Which of P, Q, G, T1 and T2 are needed: the valence electrons of the radical [AlH2] with its Al–H2 and Al–H3 bonds stretched to 2.70 Å

The radical AlH₂ (SMILES [AlH2]), with its Al–H2 and Al–H3 bonds stretched from 1.58 to 2.70 Å. It lies in the yz plane. We keep 5 electrons in 6 localized ROHF/def2-SVP orbitals of the doublet, and freeze the other 10. Filled in the mean field: 1 = s(Al), 2 = σ(H2–Al–H3). Half filled: 3 = σ′(H2–Al–H3). Empty: 4 = px(Al), 5 = pz(Al), 6 = σ*(H2–Al–H3).

H = Σ h_pq E_pq + ½ Σ (pq|rs)(E_pq E_rs − δ_qr E_ps), where E_pq = a_p†a_q + b_p†b_q, and a and b annihilate up and down electrons. Our bounds are for this finite model, defined by these rounded integrals, with h_pq = h_qp, (pq|rs) = (qp|rs) = (rs|pq) and all others zero. All energies are in millihartree.
h11 = −1404, h22 = −1228, h33 = −1183, h44 = −1124, h55 = −1123, h66 = −1092, h13 = 9, h15 = 74, h26 = 16, h35 = −2
(11|11) = 326, (11|22) = 229, (11|33) = 232, (11|44) = 302, (11|55) = 297, (11|66) = 288, (22|22) = 290, (22|33) = 283, (22|44) = 200, (22|55) = 230, (22|66) = 255, (33|33) = 285, (33|44) = 204, (33|55) = 233, (33|66) = 253, (44|44) = 312, (44|55) = 269, (44|66) = 257, (55|55) = 300, (55|66) = 263, (66|66) = 290
(12|12) = 44, (13|13) = 42, (14|14) = 60, (15|15) = 54, (16|16) = 46, (23|23) = 135, (24|24) = 5, (25|25) = 23, (26|26) = 57, (34|34) = 11, (35|35) = 37, (36|36) = 62, (45|45) = 17, (46|46) = 14, (56|56) = 27
(11|13) = −41, (11|15) = −18, (11|26) = −41, (11|35) = −24, (22|13) = 35, (22|15) = −12, (22|26) = 41, (22|35) = 41, (33|13) = 25, (33|15) = 3, (33|26) = 45, (33|35) = 35, (44|13) = −45, (44|15) = −18, (44|26) = −42, (44|35) = −25, (55|13) = −23, (55|15) = −29, (55|26) = −21, (55|35) = −15, (66|13) = −13, (66|15) = −6, (66|26) = −11, (66|35) = 4
(12|16) = −22, (12|23) = 63, (12|25) = 18, (12|36) = 44, (12|56) = 23, (13|15) = −14, (13|26) = 37, (13|35) = 34, (14|34) = −22, (14|45) = −9, (15|26) = 8, (15|35) = −10, (16|23) = 7, (16|25) = 7, (16|36) = −7, (16|56) = 4, (23|25) = 47, (23|36) = 84, (23|56) = 48, (24|46) = −7, (25|36) = 34, (25|56) = 12, (26|35) = 37, (34|45) = −2, (36|56) = 27

We want the energy E of the lowest doublet to within 2. In which order should the standard conditions be added, and which make others redundant? The variational 2-RDM (two-electron reduced density matrix) lower bound, or bootstrap, is a semidefinite program. Its unknowns are the one- and two-body moments (expectation values), and it minimizes ⟨H⟩ under conditions that the true state meets. The moments that it finds, the minimizer, need not be those of any state. They can be taken real, and averaged over spin rotations and the changes of orbitals' signs that leave H unchanged. For an open shell, averaging over rotations makes the program smaller but the bound weaker. They obey the sum rules ⟨N⟩ = 5, ⟨E_pq N⟩ = 5⟨E_pq⟩ and ⟨S²⟩ = ¾. The usual conditions are ⟨O†O⟩ ≥ 0 for every O that removes two electrons (the P condition), adds two (Q) or moves one (G), and each splits into a singlet and a triplet block by the spin of O. We start with Q alone. We leave aside doublet T2, which is by far the largest block. At each step we try several further conditions, and keep the cheapest that meets the target, or else the cheapest that gains at least nine tenths as much as the best.

For orbital 1, say, α1 = a1†a1, β1 = b1†b1, α1′ = 1 − α1, n1 = E11, m1 = 2 − n1, q1 = n1 − 1, S1 is its spin, and z1, s1 and d1 project on zero, single and double occupation. A configuration lists the number of electrons in each orbital. The upper bound comes from a trial state, here the lowest doublet eigenvector, at −4231.868. Its main configurations, with their weights rounded down, are 221000 79.9%, 211001 6.8%, 202010 3.5%, 201002 1.8%, 210011 1.5%, 021200 1.2%. Numbers are computed in floating point unless they are called proved. Proved bounds are rounded outwards. Unproved energies and gains can be off by 1 in their last digit, as we round them so that they add up. Working uses the printed numbers, an expectation value given without working uses the unrounded moments, and a 0 may be a small number rounded.

Step 1. Q alone gives −5227.055, which leaves a gap of 995.187. We show a few of the moments, rounded, in units of 10⁻³. We mostly pick ones that differ a lot from the trial state's, or that a test below depends on.
moment | meaning | trial state | minimizer
d6 | σ*(H2–Al–H3) doubly occupied | 25 | 961
n4 | electrons in px(Al) | 37 | 1989
S3·S6 | spin correlation of σ′(H2–Al–H3) and σ*(H2–Al–H3) | −48 | 1380
S5·S6 | spin correlation of pz(Al) and σ*(H2–Al–H3) | −11 | 1678
E63² | a pair from σ′(H2–Al–H3) to σ*(H2–Al–H3) | −18 | −3336
E62n6 | an electron from σ(H2–Al–H3) to σ*(H2–Al–H3), times electrons in σ*(H2–Al–H3) | 18 | 2071
E23E63 | electrons from σ′(H2–Al–H3) to σ(H2–Al–H3) and from σ′(H2–Al–H3) to σ*(H2–Al–H3) | −28 | −1416
Against the trial state, the minimizer changes the terms of H that move no electrons by +34.64. Among the others, it saves most on moving two electrons from σ′(H2–Al–H3) to σ(H2–Al–H3) and σ*(H2–Al–H3) (−233.26), then a pair from σ′(H2–Al–H3) to σ*(H2–Al–H3) (−205.72), then two electrons from σ(H2–Al–H3) and σ*(H2–Al–H3) to σ′(H2–Al–H3) and pz(Al) (−196.94).

To find the numbered tests, we scan thousands of simple inequalities at the minimizer, and pick a few that it breaks, favouring short ones with a large estimated gain.

(1) X = β5 + α6 − β6 takes integer values, so X(X − 1) ≥ 0.
⟨½X(X − 1)⟩ = ⟨β6 + β5α6 − β5β6 − α6β6⟩ = −707 + (−301) − 818 − 961 = −2787, which is impossible. The trial state gives 55.

(2) This tests the amplitude for moving an electron from σ(H2–Al–H3) to σ*(H2–Al–H3) with the G operators u = b2†a6 and v = b6†a6.
⟨u†u⟩ = ⟨β2′α6⟩ = ⟨¼ m2n6 + ⅓ S2·S6⟩ = ¼(−403) + ⅓(−912) ≈ −405, which is already impossible
⟨v†v⟩ = ⟨α6β6′⟩ = ⟨½ n6 − d6⟩ = ½(−1413) − 961 = −1667.5, which is already impossible
⟨u†v⟩ = ⟨−b6†b2α6⟩ = ⟨−½ E62n6⟩ = −½(2071) = −1035.5
For O = u + v, ⟨O†O⟩ = −405 + (−1667.5) + 2(−1035.5) = −4143.5, which is impossible. The trial state gives 78.

Erdahl's T1 condition is ⟨O†O + OO†⟩ ≥ 0 for any sum O of products of three annihilators. The three-body terms cancel. T2 is like T1, but for products of a creator followed by two annihilators. Doublet or quartet limits O to that spin.
A condition's cost is its number of Lagrange multipliers: one for an equation or inequality, and r(r + 1)/2 for each spin block with r rows, which makes 2034 for P, Q and G. Its least eigenvalue is that of its matrix at the current minimizer, in the moments' units, with a row for each distinct product of operators. Its gain is the rise in the bound when we add it and solve again.
condition | cost | least eigenvalue | gain
singlet P | 231 | −2297 | 783.292
triplet P | 120 | −910 | 524.051
singlet G | 666 | −8034 | 931.926
triplet G | 666 | −4031 | 763.161
doublet T1 | 2485 | −2390 | 918.291
quartet T1 | 210 | −950 | 383.726
quartet T2 | 4095 | −4060 | 880.434
We keep singlet G, and the gap falls to 63.261.

Step 2.
moment | meaning | trial state | minimizer
d4 | px(Al) doubly occupied | 19 | −72
m2 | holes in σ(H2–Al–H3) | 221 | 509
n4 | electrons in px(Al) | 37 | 351
z1 | s(Al) empty | 28 | 203
E61² | a pair from s(Al) to σ*(H2–Al–H3) | −97 | −473

(3) W = S1·S2 − 2 S1·S4 vanishes unless s(Al) has an unpaired electron. If only orbital 2 has one too, W ≥ −¾, and if only 4 has, W ≥ −½. If both have, W is −¼ in the quartet and ¼ ± ½√7 in the doublets. So, rounding down, W ≥ −(9/8) s1.
⟨(9/8) s1 + S1·S2 − 2 S1·S4⟩ = (9/8)(−280) + 14 − 2(−1) = −299, which is impossible. The trial state gives 24.

(4) This tests a diagonal element of T1 on s(Al) and px(Al), with u = a1a4b4, writing (u,v) for ⟨u†v + vu†⟩.
(u,u) = ⟨α1α4β4 + α1′α4′β4′⟩ = ⟨½ m1 + d4 − ½ m1n4⟩ = ½(125) + (−72) − ½(244) = −131.5, which is impossible. The trial state gives 25.3.

condition | cost | least eigenvalue | gain
singlet P | 231 | −176 | 25.351
triplet P | 120 | −114 | 15.438
triplet G | 666 | −268 | 34.545
doublet T1 | 2485 | −165 | 42.789
quartet T1 | 210 | −137 | 23.576
quartet T2 | 4095 | −352 | 41.983
We keep doublet T1, and the gap falls to 20.472.

Step 3.
moment | meaning | trial state | minimizer
n4 | electrons in px(Al) | 37 | 202
n6 | electrons in σ*(H2–Al–H3) | 146 | 78
m2n4 | holes in σ(H2–Al–H3) times electrons in px(Al) | 9 | 176
E41² | a pair from s(Al) to px(Al) | −236 | −365
E51² | a pair from s(Al) to pz(Al) | −169 | −300

(5) This tests the amplitude for moving a pair from s(Al) to pz(Al) with the P operators u = a5b5, v = a4b4 and w = a1b1.
⟨u†u⟩ = ⟨α5β5⟩ = ⟨d5⟩ = −4, which is already impossible
⟨v†v⟩ = ⟨α4β4⟩ = ⟨d4⟩ = 25
⟨w†w⟩ = ⟨α1β1⟩ = ⟨1 − m1 + z1⟩ = 1000 − 124 + 90 = 966
⟨u†v⟩ = ⟨a5†b5†b4a4⟩ = ⟨½ E54²⟩ = ½(5) = 2.5
⟨u†w⟩ = ⟨a5†b5†b1a1⟩ = ⟨½ E51²⟩ = ½(−300) = −150
⟨v†w⟩ = ⟨a4†b4†b1a1⟩ = ⟨½ E41²⟩ = ½(−365) = −182.5
For O = 4u + 3v + w, ⟨O†O⟩ = 16(−4) + 9(25) + 966 + 24(2.5) + 8(−150) + 6(−182.5) = −1108, which is impossible. The trial state gives 221.

(6) This tests the amplitude for moving two electrons from σ(H2–Al–H3) and σ*(H2–Al–H3) to σ′(H2–Al–H3) and pz(Al) with the T1 operators u = a1a2a6 and v = a1a3a5.
(u,u) = ⟨α1α2α6 + α1′α2′α6′⟩ = ⟨½ n6 + ¼ m1m2 − ¼ m1n6 − ¼ m2n6 + ⅓ S1·S2 + ⅓ S1·S6 + ⅓ S2·S6⟩ = ½(78) + ¼(45) − ¼(33) − ¼(132) + ⅓(−24) + ⅓(−14) + ⅓(−22) = −11, which is already impossible
(v,v) = ⟨α1α3α5 + α1′α3′α5′⟩ = ⟨¼ m1 + ¼ n5 − ¼ m1q3 − ¼ m1n5 + ¼ q3n5 + ⅓ S1·S3 + ⅓ S1·S5 + ⅓ S3·S5⟩ = ¼(124) + ¼(113) − ¼(59) − ¼(95) + ¼(23) + ⅓(−31) + ⅓(−7) + ⅓(−20) ≈ 7.2
(u,v) = ⟨a3†a5†a6a2⟩ = ⟨⅙ E32E56 − ⅙ E52E36⟩ = ⅙(−64) − ⅙(83) = −24.5
For O = u + v, (O,O) = −11 + 7.2 + 2(−24.5) ≈ −53, which is impossible. The trial state gives 10.5.

condition | cost | least eigenvalue | gain
singlet P | 231 | −68 | 7.006
triplet P | 120 | −18 | 2.199
triplet G | 666 | −41 | 7.507
quartet T1 | 210 | −29 | 3.581
quartet T2 | 4095 | −66 | 8.037
We keep triplet G, and the gap falls to 12.965.

Step 4.
moment | meaning | trial state | minimizer
d4 | px(Al) doubly occupied | 19 | 7
m1 | holes in s(Al) | 80 | 125
n4 | electrons in px(Al) | 37 | 80
z1 | s(Al) empty | 28 | 57
E41² | a pair from s(Al) to px(Al) | −236 | −309
Against the trial state, the minimizer changes the terms of H that move no electrons by +17.73. Among the others, it saves most on moving a pair from s(Al) to px(Al) (−4.36), then a pair from s(Al) to pz(Al) (−4.30), then an electron from s(Al) to pz(Al) (−4.27).

(7) This tests the amplitude for moving a pair from s(Al) to px(Al) with the P operators u = a4b4 and v = a1b1.
⟨u†u⟩ = ⟨α4β4⟩ = ⟨d4⟩ = 7
⟨v†v⟩ = ⟨α1β1⟩ = ⟨1 − m1 + z1⟩ = 1000 − 125 + 57 = 932
⟨u†v⟩ = ⟨a4†b4†b1a1⟩ = ⟨½ E41²⟩ = ½(−309) = −154.5
For O = 6u + v, ⟨O†O⟩ = 36(7) + 932 + 12(−154.5) = −670, which is impossible. The trial state gives 198.

(8) This tests the amplitude for moving an electron from s(Al) to pz(Al) with the T2 operators u = b1†a1a3, v = b1†a3a5 and w = b5†a1a3.
(u,u) = ⟨α1β1′α3 + α1′β1α3′⟩ = ⟨½ m1 − z1 + ⅔ S1·S3⟩ = −4, which is already impossible
(v,v) = ⟨β1′α3α5 + β1α3′α5′⟩ = ⟨½ − ¼ m1 − ½ q3 − ¼ n5 + ¼ m1q3 + ¼ m1n5 + ¼ q3n5 + ⅓ S1·S3 + ⅓ S1·S5 + ⅓ S3·S5⟩ = 447
(w,w) = ⟨α1α3β5′ + α1′α3′β5⟩ = ⟨½ − ¼ m1 + ½ q3 − ¼ n5 − ¼ m1q3 + ¼ m1n5 − ¼ q3n5 + ⅓ S1·S3 + ⅓ S1·S5 + ⅓ S3·S5⟩ = 461
(u,v) = ⟨a5†a1 − a5†a1β1′ − a5†a1α3⟩ = ⟨⅓ E51 − ½ E51m1 − ⅙ E51q3 + ⅙ E31E53⟩ = −41
(u,w) = ⟨b5†b1α1′ − b5†b1α3⟩ = ⟨−⅓ E51 + ½ E51m1 − ⅓ E51q3 − ⅙ E31E53⟩ = 46
(v,w) = ⟨a5†b5†b1a1⟩ = ⟨½ E51²⟩ = −124
For O = 13u + v − w, (O,O) = 169(−4) + 447 + 461 + 26(−41) − 26(46) − 2(−124) = −1782, which is impossible. The trial state gives 938.

condition | cost | least eigenvalue | gain
singlet P | 231 | −48 | 3.688
triplet P | 120 | 1.1 | 0.000
quartet T1 | 210 | −7.8 | 0.124
quartet T2 | 4095 | −18 | 2.483
The last addition has cut the gain of triplet P from 2.199 to 0.000. We keep singlet P, and the gap falls to 9.277.

Step 5. The unit is now 10⁻⁴.
moment | meaning | trial state | minimizer
d6 | σ*(H2–Al–H3) doubly occupied | 255 | 358
n4 | electrons in px(Al) | 371 | 738
z1 | s(Al) empty | 279 | 483
m2n4 | holes in σ(H2–Al–H3) times electrons in px(Al) | 92 | 779
E61² | a pair from s(Al) to σ*(H2–Al–H3) | −972 | −1863

(9) This tests the amplitude for moving an electron from σ′(H2–Al–H3) to pz(Al) with the T2 operators u = b6†a3a6, v = b1†a1a3 and w = b6†a5a6.
(u,u) = ⟨α3α6β6′ + α3′α6′β6⟩ = ⟨½ n6 − d6 + ⅔ S3·S6⟩ = ½(1433) − 358 + ⅔(−453) = 56.5
(v,v) = ⟨α1β1′α3 + α1′β1α3′⟩ = ⟨½ m1 − z1 + ⅔ S1·S3⟩ = ½(1087) − 483 + ⅔(−111) = −13.5, which is already impossible
(w,w) = ⟨α5α6β6′ + α5′α6′β6⟩ = ⟨½ n6 − d6 + ⅔ S5·S6⟩ = ½(1433) − 358 + ⅔(−128) ≈ 273
(u,v) = ⟨a1†b6†b1a6⟩ = ⟨−⅔ S1·S6⟩ = −⅔(54) = −36
(u,w) = ⟨a5†a3α6 − a5†a3β6⟩ = ⟨−⅙ E53n6 − ⅓ E63E56⟩ = −⅙(363) − ⅓(388) ≈ −190
(v,w) = 0
For O = 3u + 2v + 2w, (O,O) = 9(56.5) + 4(−13.5) + 4(273) + 12(−36) + 12(−190) + 8(0) = −1165.5, which is impossible. The trial state gives 1278.

condition | cost | least eigenvalue | gain
triplet P | 120 | 8.4 | 0.000
quartet T1 | 210 | 7.1 | 0.000
quartet T2 | 4095 | −144 | 3.921
The last addition has raised the gain of quartet T2 from 2.483 to 3.921. We keep quartet T2, and the gap falls to 5.356.

We stop here, at our limit of five steps.

The bound falls short of the target.

T2′ extends T2 by letting each of its two squares add its own single annihilators, on any of the same orbitals, to O.
We are left with singlet Q, triplet Q, singlet G, doublet T1, triplet G, singlet P and quartet T2, which cost 8494 and leave 5.356. For comparison, P, Q and G leave 15.510, and all nine blocks leave 5.356. Adding all of T2′ to those, at a cost of 30201, would leave 0.892.

For the member of the multiplet with Sz = S, which S₊ annihilates, instead of the average over rotations, P, Q and G alone would cost 5772 and leave an energy gap of 9.192.

For the conditions that we kept, the Lagrange multipliers write H as a constant plus terms with nonnegative expectation values (a sum-of-squares certificate, too long to print). Rounding them and the trial state, checking in exact arithmetic and rounding the result outwards proves −4237.224 ≤ E ≤ −4231.868.
Evaluating the certificate in the trial state shows where the remaining gap is, rounded so as to add up: 0.716 in singlet Q, 1.091 in singlet G, 1.690 in doublet T1, 0.005 in triplet G, 0.721 in singlet P and 1.133 in quartet T2. The other condition has under 0.001.